A Delsarte–Yudin test of the axes through an eigenspace embedding of the Johnson graph J(9, 3) as a ground state of 1/(r² + 1)² on ℝP⁴⁷

N = 84 undirected axes in ℝ⁴⁸ act as classical particles. Two at an angle θ have the distance r = sin θ. The energy E sums 1/(r² + 1)² over all 3486 pairs, and E₀ is its minimum. The candidate is the axes through the vertices of the Johnson graph J(9, 3), which is distance-regular with intersection array {18, 10, 4; 1, 4, 9}, projected on the eigenspace −3 of its adjacency matrix and normalized.

Bounds are rounded outwards (lower ones down, upper ones up). Unlike other decimals, differences from a bound (also as percentages) use its printed value, and shares of the slack are rounded so that they add up.

A vertex has 18, 45, 20 others at graph distances 1, 2, 3. The eigenvalue equation for the inner products t_i at distance i reads 18t₁ = −3, 1 + 7t₁ + 10t₂ = −3t₁, 4t₁ + 10t₂ + 4t₃ = −3t₂, so they are −1/6, 1/15, −1/20. Their squares sum to 7/4 over all vertices, which confirms the dimension 84/(7/4) = 48. For axes these inner products are squared.

With t = cos²θ, a pair has f(t) = 1/(2 − t)². The zonal polynomials of ℝP⁴⁷ are P₁ = (48t − 1)/47, P₂ = (2600t² − 300t + 3)/2303, P₃ = (52416t³ − 14040t² + 780t − 5)/39151, P₄ = (501120t⁴ − 233856t³ + 30240t² − 1080t + 5)/296429, P₅ = (7364608t⁵ − 5178240t⁴ + 1169280t³ − 97440t² + 2520t − 9)/3260719, … Decimals are calculated from unrounded values, and then rounded.
t | partners n | f | P₁ | P₂ | P₃ | P₄ | P₅
1/400 | 20 | 160000/638401 | −22/1175 | 37/37600 | −8.0124×10⁻⁵ | 8.3844×10⁻⁶ | −1.0093×10⁻⁶
1/225 | 45 | 50625/201601 | −59/3525 | 71/95175 | −4.6131×10⁻⁵ | 2.6212×10⁻⁶ | 1.1528×10⁻⁷
1/36 | 18 | 1296/5041 | 1/141 | −11/7614 | 23/129438 | −443/20580642 | 2.4275×10⁻⁶
So E/N = ½ Σ n f = 10.4701719. The candidate's structure factors S_k = 1 + Σ n P_k are S₁ = 0, S₂ = 17381/16920, S₃ = 0.99952, S₄ = 0.99990, S₅ = 1.0000, so it's a 1-design. Any configuration's S_k are sums of squares, and for h = Σ c_k P_k,
2E/N = 84c₀ − h(1) + Σ n (f − h) + Σ_(k≥1) c_k S_k.
A bound needs h ≤ f and c₁, c₂, … ≥ 0.

Interpolating f at its own 1/400, 1/400, 1/225, 1/225, 1/36, 1/36 gives Newton coefficients 160000/638401, 0.250939849, 0.188685315, 0.126090834, 0.0801136995, 0.0488251362, and h = 0.255459071 + 0.268166007 P₁ + 0.200909898 P₂ + 0.12675839 P₃ + 0.0664939206 P₄ + 0.0216175863 P₅. It proves E₀/N ≥ 10.2595, and misses the candidate by (c₂S₂ + c₃S₃ + c₄S₄ + c₅S₅)/2 ≈ 0.211.

With S₁ = 0 the 83 partners have the mean t = 3/332, so Jensen's inequality suggests a tangent nearby. At t = 1/100, f = 10000/39601 and f′ = 0.253787815, so the tangent is h = 0.255268244 + 0.248500569 P₁. The slack f − h = (10000/7880599)(t − 1/100)²(599 − 200t)/(2 − t)² is nonnegative on [0, 1). Hence E₀/N ≥ (84c₀ − h(1))/2 ≈ (84 × 0.255268244 − 0.50376881)/2, and
10.469381 ≤ E₀/N ≤ 10.470172.

These bounds differ by 0.000791, which is 0.60% of the 0.131 saved over random positions. Of the slack, 13.5% comes from t = 1/400, 16.8% from t = 1/225 and 69.7% from t = 1/36. The candidate is not a ground state: numerical descent reaches a verified E/N ≤ 10.469463, which is below the candidate's E/N by 0.000709, or 90% of the gap. So 10.469381 ≤ E₀/N ≤ 10.469463.